A lower bound from overlapping impurity models for a 12-site piece of the triangular lattice in the Hubbard model

The sites, with one orbital each, lie on a triangular grid:

           1       2   3
 4   5   6   7   8
   9          10  11
                12

The 16 nearest-neighbour bonds are 2–3, 4–5–6–7–8, 10–11–12, 1–6, 1–7, 2–8, 4–9, 5–9, 7–10, 8–10, 8–11 and 10–12. The Hamiltonian is H = −t Σ hᵢⱼ + U Σ nᵢ↑nᵢ↓, where hᵢⱼ = Σσ (c†ᵢσ cⱼσ + h.c.) hops along a bond. Here t = −1 and U = 2, so energies are in units of |t|.

We bound E₀, the lowest energy of this finite lattice model with 12 electrons, by writing H as small impurity models plus free electrons.

Bounds are rounded outwards (lower ones down, upper ones up). Gaps and their percentages come from the printed numbers.

The one-electron levels are −2.066, −1.767, −1.556, −1 (twice), −0.675, −0.424, 0.171, 1.210, 1.632, 2.287 and 3.188, so 12 free electrons close a shell below a gap of 0.251. The best determinant found, which breaks spin symmetry with |n↑ − n↓| up to 0.49, gives −10.120 and a Lanczos vector of spin 0 over 853,776 determinants gives E₀ ≤ −10.862. The difference, 0.742, serves as the correlation energy.

Let P be the spin-summed density matrix of free electrons at a temperature τ. For τ = 0.7, the best of seven tried for single sites, the chemical potential is −0.23 and the occupations, each rounded from its full value, are 1.86, 1.80, 1.74, 1.50 (×2), 1.31, 1.14, 0.72, 0.23, 0.13, 0.05 and 0.02. In P, site i is tied to just one other orbital, its bath fᵢ ∝ Σ Pᵢⱼcⱼ over j ≠ i. Since 2n↑n↓ = (n − 1)² + (n − 1), we take from H, for each site, the two-orbital piece (nᵢ − 1)² − vΣσ(c†ᵢσfᵢσ + h.c.) + a(nᵢ − 1) + b(Σσ f†ᵢσfᵢσ − 1), with fᵢ normalized. What remains has no interaction, and the lowest energies of all the parts add up to a lower bound, although the fᵢ overlap. A piece's lowest energy is taken over all electron numbers. Below, fᵢ is row i of 100P, rounded and without its smallest entries, for the first of the equivalent sites; v, a and b are tuned; and the slack is the piece's mean in the symmetry-averaged trial state less its bound.

sites | fᵢ ∝ | v | a | b | energy ≥ | slack
1 | −46c₆ − 43c₇ + 7c₈ + 5c₅ + 5c₁₀ + 5c₁₁ + 3c₂ + 3c₄ + 3c₉ | 0.39 | 0.35 | 0.29 | −0.4308 | 0.116
2 | −55c₃ − 44c₈ + 7c₁₀ + 7c₁₂ + 3c₁ + 3c₇ + 3c₁₁ | 0.62 | 0.32 | 0.14 | −0.8426 | 0.058
3 | −55c₂ + 4c₇ + 4c₁₁ + 3c₁₀ − 3c₁₂ | 0.41 | 0.61 | 0.29 | −0.4827 | 0.055
4, 9 | −49c₉ − 43c₅ + 5c₆ + 3c₁ + 3c₇ | 0.52 | 0.19 | 0.49 | −0.6725 | 0.050
5 | −43c₄ − 43c₆ − 43c₉ + 5c₁ + 4c₇ + 3c₁₀ | 0.53 | 0.34 | 0.46 | −0.6745 | 0.099
6 | −46c₁ − 43c₅ − 38c₇ + 6c₈ + 5c₄ + 5c₉ + 5c₁₀ + 4c₁₁ | 0.61 | 0.55 | 0.53 | −0.8225 | 0.067
7 | −43c₁ − 38c₆ − 36c₈ − 36c₁₀ + 10c₁₂ + 9c₁₁ + 4c₃ + 4c₅ + 3c₂ + 3c₄ + 3c₉ | 0.6 | 0.4 | 0.54 | −0.8034 | 0.086
8 | −44c₂ − 36c₇ − 35c₁₀ − 34c₁₁ + 12c₁₂ + 7c₁ + 6c₆ | 0.54 | 0.45 | 0.45 | −0.6902 | 0.090
10 | −41c₁₂ − 37c₁₁ − 36c₇ − 35c₈ + 7c₂ + 5c₁ + 5c₆ + 3c₃ + 3c₅ | 0.62 | 0.28 | 0.62 | −0.8629 | 0.132
11 | −45c₁₂ − 37c₁₀ − 34c₈ + 9c₇ + 5c₁ + 4c₃ + 4c₆ + 3c₂ | 0.48 | 0.23 | 0.41 | −0.5880 | 0.131
12 | −45c₁₁ − 41c₁₀ + 12c₈ + 10c₇ + 7c₂ − 3c₃ | 0.41 | 0.42 | 0.3 | −0.4628 | 0.070

The 12 pieces add up to at least −8.0054. H's one-body matrix less theirs has eigenvalues e = −1.755, −1.498, −1.315, −0.777, −0.686, −0.684, −0.678, −0.676, −0.675, −0.611, −0.355 and 0.370, and the remainder is Σ e(n − 1) over those orbitals. With 12 electrons Σ e(n − 1) is at least −4.090, so E₀ ≥ −4.09 − 8.0054 = −12.0954. The 12 pieces' slacks add up to 1.004, which is 81% of the 1.2334 between this and the upper bound. The pieces take so much hopping that the gap at the Fermi level shrinks from 0.251 to 0.006 in the remainder.

With P unrounded, τ sets how far the baths reach. A piece can also be a bond with its baths (orthogonalized to it and each other), any one-body terms and tuned shares of U. Each bound is found and verified in about 0.2 s for sites and 1.7 s for bonds, and gaps are shares of the correlation energy.

τ | neighbours' share of Σ Pᵢⱼ², i ≠ j | E₀ ≥ from 12 sites | gap | E₀ ≥ from 16 bonds | gap
0.1 | 85% | −12.771 | 257% | −11.375 | 69%
0.2 | 88% | −12.396 | 207% | −11.391 | 71%
0.3 | 91% | −12.284 | 192% | −11.381 | 70%
0.5 | 95% | −12.145 | 173% | −11.393 | 72%
0.7 | 97% | −12.068 | 163% | −11.408 | 74%
1 | 99% | −12.083 | 165% | −11.417 | 75%
2 | 99.8% | −12.157 | 175% | −11.440 | 78%

Without baths, the bounds and gaps are −15.680 (649%) for sites, −14.386 (475%) for bonds, −12.373 (204%) for triples and −11.697 (113%) for connected sets of four. At best, −11.375 ≤ E₀ ≤ −10.862. At other U, the best of those temperatures give:

U | best determinant | E₀ ≤ | τ | E₀ ≥ from sites | gap | τ | E₀ ≥ from bonds | gap
0.5 | −14.592 | −14.645 | 0.1 | −14.937 | 551% | 0.1 | −14.708 | 119%
1 | −13.061 | −13.275 | 0.5 | −13.910 | 297% | 0.1 | −13.447 | 80%
4 | −5.799 | −7.296 | 1 | −9.515 | 148% | 2 | −8.280 | 66%
8 | −2.987 | −4.180 | 2 | −6.590 | 202% | 2 | −5.011 | 70%